Testing the textbook uncertainty estimate for a Coulomb-plus-linear potential on the half-line

(a) A particle on the half-line x > 0, with ψ(0) = 0, has H = −d²/dx² + V with V = 9x − 2/x (ħ²/2m = 1). E₀ is its lowest energy. The kinetic energy here is at least (9/4)/⟨x²⟩. Let C be the minimum over s > 0 of F = 9/(4s²) + V(s). Prove or refute the claim E₀ ≥ C.
(b) As in (a), with V = 9x − 6/x.
(c) As in (a), with V = 9x − 10/x.

Bounds, including those on C, are rounded outwards (lower ones down, upper ones up). Gaps and percentages come from the rounded numbers as printed.

(a) Writing ψ = xf(x) makes f a radial function in 3 dimensions, with ∇²f = f″ + 2f′/x and weight x².

Jensen's inequality would settle it if V were convex in x², but 9x and −2/x are concave in it. Here F = 9s − 2/s + 9/(4s²), and
  s²(F − 8) = 9s³ − 8s² − 2s + 9/4 = 9s(s − 2/3)² + 4(s − 3/4)² ≥ 0
while F(2/3) = 6 − 3 + 81/16 = 129/16 < 8.07. So C is at most that, and at least 8.

The state f = e^(−a²x²/2) has ⟨xⁿ⁺²⟩/⟨xⁿ⟩ = (n + 3)/(2a²) and ⟨x⟩ = 2/(√π·a), and kinetic energy 3a²/2. So ⟨H⟩ = 3a²/2 + 18/(√π·a) − 4a/√π, which has a minimum near a = 1.80, and a = 2 gives E₀ ≤ 6 + 9/√π − 8/√π = 6 + 1/√π < 6.57. That is less than C, so the claim is false.

A valid lower bound. For real W(x), integrating ‖f′ + Wf‖² by parts gives H = A†A + U, with A = d/dx + W and U = V + div W − W², where div W = W′ + 2W/x (it is enough to treat f that vanish near x = 0). As A†A ≥ 0, E₀ ≥ inf U, and a number lies under U if the difference can be written with no negative term. With W = a, U = 9x − a² + (2a − 2)/x, and inf U is largest near a = 2.06. For W = 2,
  div W = 4/x and W² = 4
  U = 9x − 4 + 2/x
  x(U − 22/5) = 9x² − 42x/5 + 2 = 9(x − 7/15)² + 1/25 ≥ 0
so E₀ ≥ 22/5 = 4.4.

So 4.40 ≤ E₀ ≤ 6.57, a gap of 44% of the kinetic energy (4.98). Numerically (uncertified) E₀ ≈ 6.224. On the same scale the lower bound misses it by 37%, and the upper by 6.9%. C ≈ 8.035 lies above the numerical E₀ by 36% of that scale.

(b) Jensen's inequality would settle it if V were convex in x², but 9x and −6/x are concave in it. Here F = 9s − 6/s + 9/(4s²), and
  s²(F − 23/16) = 9s³ − 23s²/16 − 6s + 9/4 = 9s(s − 1/2)² + (121/16)(s − 6/11)² ≥ 0
while F(1/2) = 9/2 − 12 + 9 = 3/2 = 1.5. So C is at most that, and at least 23/16 > 1.43.

The state f = e^(−ax) has ⟨xⁿ⁺¹⟩/⟨xⁿ⟩ = (n + 3)/(2a), and kinetic energy a². So ⟨H⟩ = a² + 27/(2a) − 6a, which has a minimum near a = 3.54, and a = 7/2 gives E₀ ≤ 49/4 + 27/7 − 21 = −137/28 < −4.89. That is less than C, so the claim is false.

A valid lower bound. With W = a, U = 9x − a² + (2a − 6)/x, and inf U is largest near a = 3.39. For W = 7/2,
  div W = 7/x and W² = 49/4
  U = 9x − 49/4 + 1/x
  x(U + 25/4) = 9x² − 6x + 1 = 9(x − 1/3)² ≥ 0
so E₀ ≥ −25/4 = −6.25.

So −6.25 ≤ E₀ ≤ −4.89, a gap of 11% of the kinetic energy (12.4). Numerically (uncertified) E₀ ≈ −4.973. On the same scale the lower bound misses it by 10%, and the upper by 0.67%. C ≈ 1.459 lies above the numerical E₀ by 52% of that scale.

(c) Jensen's inequality would settle it if V were convex in x², but 9x and −10/x are concave in it. Here F = 9s − 10/s + 9/(4s²), and
  s²(F + 37/5) = 9s³ + 37s²/5 − 10s + 9/4 = (s − 2/5)²(9s + 329/25) + (36/25)(s − 19/60)² ≥ 0
while F(2/5) = 18/5 − 25 + 225/16 = −587/80 < −7.33. So C is at most that, and at least −37/5 = −7.4.

The state f = e^(−ax) has ⟨xⁿ⁺¹⟩/⟨xⁿ⟩ = (n + 3)/(2a), and kinetic energy a². So ⟨H⟩ = a² + 27/(2a) − 10a, which has a minimum near a = 5.25, and a = 5 gives E₀ ≤ 25 + 27/10 − 50 = −223/10 = −22.3. That is less than C, so the claim is false.

A valid lower bound. With W = a, U = 9x − a² + (2a − 10)/x, and inf U is largest near a = 5.17. For W = 21/4,
  div W = 21/(2x) and W² = 441/16
  U = 9x − 441/16 + 1/(2x)
  x(U + 187/8) = 9x² − 67x/16 + 1/2 = 9(x − 67/288)² + 119/9216 ≥ 0
so E₀ ≥ −187/8 > −23.38.

So −23.38 ≤ E₀ ≤ −22.30, a gap of 3.9% of the kinetic energy (27.5). Numerically (uncertified) E₀ ≈ −22.385. On the same scale the lower bound misses it by 3.6%, and the upper by 0.31%. C ≈ −7.341 lies above the numerical E₀ by 55% of that scale.